Bottom of the lowest band, from local energies, in a hexagonal lattice with space group P3̄c1

A particle in the infinite continuum has H = −∇² + V, where

V = 0.8 C₁ + C₂
C₁ = cos(x + 2z) + cos(y − 2z) + cos(x − y − 2z)
C₂ = [sin(2x − y) − sin(x − 2y) − sin(x + y)] sin z

The coordinates are the phases bᵢ·r of the cell's reciprocal basis, so ∇² = ∂x² + ∂x∂y + ∂y² + 0.25∂z², with energies in units of ħ²b₁²/2m. Reciprocal vectors G = (h, j, l) have integer entries, and |G|² = h² + hj + j² + 0.25l². Bound the least energy E₀, which is measured from V's mean.

Bounds are rounded outwards (lower ones down, upper ones up). Percentages come from the printed numbers.

Term by term V ≥ −(0.8×3 + 1×3) = −5.4, and subdividing the cell proves V ≥ v = −2.84. To improve on E₀ ≥ −2.84, write H = (∇ + ∇S)†·(∇ + ∇S) + ε, with S real and periodic. Here ε = V + ∇²S − |∇S|² is the local energy of exp(−S). The first term is nonnegative and annihilates exp(−S), so min ε ≤ E₀ ≤ max ε (Barta).

Build S from C₁ and C₂. Each symmetrized wave C below has −∇²C = tC, so its coefficient in ∇Cᵢ·∇Cⱼ is that in CᵢCⱼ times (tᵢ + tⱼ − t)/2.

wave | t | size at most
C₁ | 2 | 3
C₂ | 3.25 | 3
C₃ = cos 2z | 1 | 1
C₄ = cos(2x − y) + cos(x − 2y) + cos(x + y) | 3 | 3
C₅ = [cos(2x − y) + cos(x − 2y) + cos(x + y)] cos 2z | 4 | 3
C₆ = cos(x − 4z) + cos(y + 4z) + cos(x − y + 4z) | 5 | 3
C₇ = cos(3x − 2y − z) − cos(3x − y + z) − cos(2x − 3y − z) + cos(2x + y + z) + cos(x − 3y + z) − cos(x + 2y − z) | 7.25 | 6
C₈ = cos(2x + 4z) + cos(2y − 4z) + cos(2x − 2y − 4z) | 8 | 3
C₉ = cos 3x + cos 3y + cos(3x − 3y) | 9 | 3
C₁₀ = cos(3x − 2y − 3z) − cos(3x − y + 3z) − cos(2x − 3y − 3z) + cos(2x + y + 3z) + cos(x − 3y + 3z) − cos(x + 2y − 3z) | 9.25 | 6
C₁₁ = cos(3x + 2z) + cos(3y − 2z) + cos(3x − 3y − 2z) | 10 | 3
C₁₂ = cos(3x − 2z) + cos(3y + 2z) + cos(3x − 3y + 2z) | 10 | 3
C₁₃ = cos(4x − 2y) + cos(2x − 4y) + cos(2x + 2y) | 12 | 3
C₁₄ = [cos(4x − 2y) + cos(2x − 4y) + cos(2x + 2y)] cos 2z | 13 | 3

C₁² = 3/2 + C₄ + C₆ + (1/2) C₈, so |∇C₁|² = 3 + (1/2) C₄ − (1/2) C₆ − C₈
C₁C₂ = −(1/4) C₇ + (1/4) C₁₀, so ∇C₁·∇C₂ = (1/4) C₇ − (1/2) C₁₀
C₂² = 3/4 − (3/4) C₃ − (1/2) C₄ + (1/2) C₅ + (1/2) C₉ − (1/4) C₁₁ − (1/4) C₁₂ − (1/4) C₁₃ + (1/4) C₁₄, so |∇C₂|² = 39/16 − (33/16) C₃ − (7/8) C₄ + (5/8) C₅ − (5/8) C₉ + (7/16) C₁₁ + (7/16) C₁₂ + (11/16) C₁₃ − (13/16) C₁₄

For S = s₁C₁ + s₂C₂, ε has mean −3 s₁² − 2.4375 s₂², and its terms include C₁ times 0.8 − 2 s₁ and C₂ times 1 − 3.25 s₂.

The coefficients 0.4 and 4/13 would make ∇²S cancel V. Tuned for a term-by-term estimate, S = 0.29 C₁ + 0.22 C₂ gives
ε = −0.370275 + 0.22 C₁ + 0.285 C₂ + 0.099825 C₃ + 0.0003 C₄ − 0.03025 C₅ + 0.04205 C₆ − 0.0319 C₇ + 0.0841 C₈ + 0.03025 C₉ + 0.0638 C₁₀ − 0.021175 C₁₁ − 0.021175 C₁₂ − 0.033275 C₁₃ + 0.039325 C₁₄.
The waves add up to at most 3.0948 in size, so E₀ ≥ −3.466, which is no better than v.

Tuned for the true minimum, S = 0.23 C₁ + 0.21 C₂ gives
ε = −0.26619375 + 0.34 C₁ + 0.3175 C₂ + 0.09095625 C₃ + 0.0121375 C₄ − 0.0275625 C₅ + 0.02645 C₆ − 0.02415 C₇ + 0.0529 C₈ + 0.0275625 C₉ + 0.0483 C₁₀ − 0.01929375 C₁₁ − 0.01929375 C₁₂ − 0.03031875 C₁₃ + 0.03583125 C₁₄.
At (0, 0, π/2), ε ≈ −1.020, and subdivision proves −1.095 ≤ ε ≤ 1.03 everywhere.

Since min ε is concave in S, it can be maximized numerically, and then proved by subdivision. The listed waves join S in order of their terms' sizes in the last ε above. The shortfall is measured from the upper end of −0.6268 ≤ E₀ ≤ −0.6267, which Ritz's method and a Schur complement give in 519 fully symmetric functions (the ground state is positive, so it has that symmetry).

waves in S | rounded coefficients of C₁, C₂ | E₀ ≥ | relative shortfall | time
C₁ and C₂ | 0.24, 0.21 | −1.095 | 75% | 0.2 s
+ C₈, C₁₀ | 0.27, 0.22 | −1.006 | 61% | 0.4 s
+ C₃, C₇, C₁₄ | 0.31, 0.24 | −0.900 | 44% | 2.8 s
+ C₄, C₅, C₆, C₉, C₁₁, C₁₂, C₁₃ | 0.31, 0.26 | −0.752 | 20% | 0.7 s
+ 14 more from the previous row's ε | 0.33, 0.28 | −0.692 | 10% | 1.4 s

Second-order perturbation theory gives −0.8²×(3/2)/2 − 1²×(3/4)/3.25 ≈ −0.7108, which is provably too low, by about 13% of |E₀|.

Scale V by λ, and compare the first row's bound and relative shortfall with those of the Schur complement on the 7 functions of least t, which lowers λV among the rest to a floor proved afresh for each λ. Barta's bounds use the unrounded coefficients.

λ | E₀ at most | floor of λV | rounded coefficients in S | Barta | Schur
0.25 | −0.043986 | −0.709 | 0.090, 0.071 | −0.1083 (146%) | −0.044019 (0.075%)
1 | −0.6267 | −2.84 | 0.24, 0.21 | −1.095 (75%) | −0.656 (4.7%)
4 | −5.63 | −11.4 | 0.49, 0.52 | −7.10 (26%) | −9.14 (62%)
16 | −32.5 | −45.4 | 0.97, 1.1 | −36.0 (11%) | −48.5 (49%)

Barta's bound is the higher only at λ = 4 and 16.